Temple and Schur bounds for Mn₅ as a square pyramid

All 5 sites are Mn³⁺ (s = 2). H = Σ J Sᵢ·Sⱼ over 8 bonds (model values, cm⁻¹):
J = 20 on 1–4, 1–5, 2–3, 2–5, 3–4, 3–5, 4–5
J = 16 on 1–2
Bound E(S), the lowest energy of total spin S, and find the ground state's spin.

Bounds are rounded outwards (lower ones down, upper ones up), and the squared elements w and the terms of Schur's sum are rounded up. Errors and differences come from the printed numbers.

With S(…) summing spins, H is H₀ = 20 S(1,3)·S(2,4) + 20 S(1,2,3,4)·S₅ plus V = −4 S₁·S₂. If S(1,3), S(2,4) and S(1,2,3,4) have spins a, b and c, H₀ has Kambe's levels ε = −10 a(a+1) − 10 b(b+1) + 10 S(S+1) − 60. Also −4 S₁·S₂ ≥ −4×2×2 = −16.

By Weyl, a sector's nth level is at least its nth ε − 16; ρ is this bound for n = 2. Its first Kambe state has ⟨H⟩ = η ≥ E, where each bond of V adds J × projection factors × the dot product of the groups it joins. V's squared elements w to other states follow from 6j symbols, and only nonzero ones are listed. Temple gives E ≥ η − Σw/(ρ − η) if η < ρ. The Schur complement gives E ≥ L if L < ρ and Σ w/(ε − 16 − L) ≤ η − L.

S = 0, 16 multiplets: (a, b, c) = (4, 4, 2) at ε = −460, (3, 4, 2) at −380, (4, 3, 2) at −380, (2, 4, 2) at −320, …
  η = −460 − 4×(1/2)×(1/2)×(−17) = −443, and ρ = −396.
  To (3, 4, 2) at −380: w = 4²×99/112 < 14.15
  To (4, 3, 2) at −380: w = 4²×99/112 < 14.15
  To (3, 3, 2) at −300: w = 4²×825/784 < 16.84
  Temple: E ≥ −443 − 45.14/47 ≥ −443.961.
  Schur: L = −443.725 works, as 14.15/47.725 + 14.15/47.725 + 16.84/127.725 ≤ 0.2965 + 0.2965 + 0.1319 = 0.7249 ≤ 0.725.

S = 1, 45 multiplets: (a, b, c) = (4, 4, 1) at ε = −440, (4, 4, 2) at −440, (4, 4, 3) at −440, (3, 4, 1) at −360, …
  η = −440 − 4×(1/2)×(1/2)×(−19) = −421. The lowest ε is degenerate, so Weyl's E ≥ −456 stands.

Diagonalization certifies −443.49883 ≤ E(0) ≤ −443.49882. Errors from that upper end, relative to η − E ≈ −443 + 443.49882 = 0.49882, with Schur and Ritz keeping the lowest Kambe states exactly:
  Weyl: ≥ −476 (6516%)
  Temple: ≥ −443.961 (93%)
  1 state: ≥ −443.725 (45%), ≤ −443 (100%)
  3 states: ≥ −443.524 (5.0%), ≤ −443.368 (26%)
  5 states: ≥ −443.523 (4.8%), ≤ −443.369 (26%)
  10 states: ≥ −443.49884 (<0.01%), ≤ −443.49865 (0.034%)
With the true second level, about −368.06, in place of ρ, Temple's formula would give −443 − 45.14/74.94 ≈ −443.602, an error of 21%.

For other spins Weyl gives E(2) ≥ −416 from (4, 4, 0), E(3) ≥ −356 from (4, 4, 1), E(4) ≥ −276 from (4, 4, 2), and no less for the rest. That leaves S = 0 and 1 open. With every sector diagonalized, E(0) ≤ −443.49882 and any other spin has E ≥ −426.7857, so 0 is lowest, by at least 16.71312 cm⁻¹.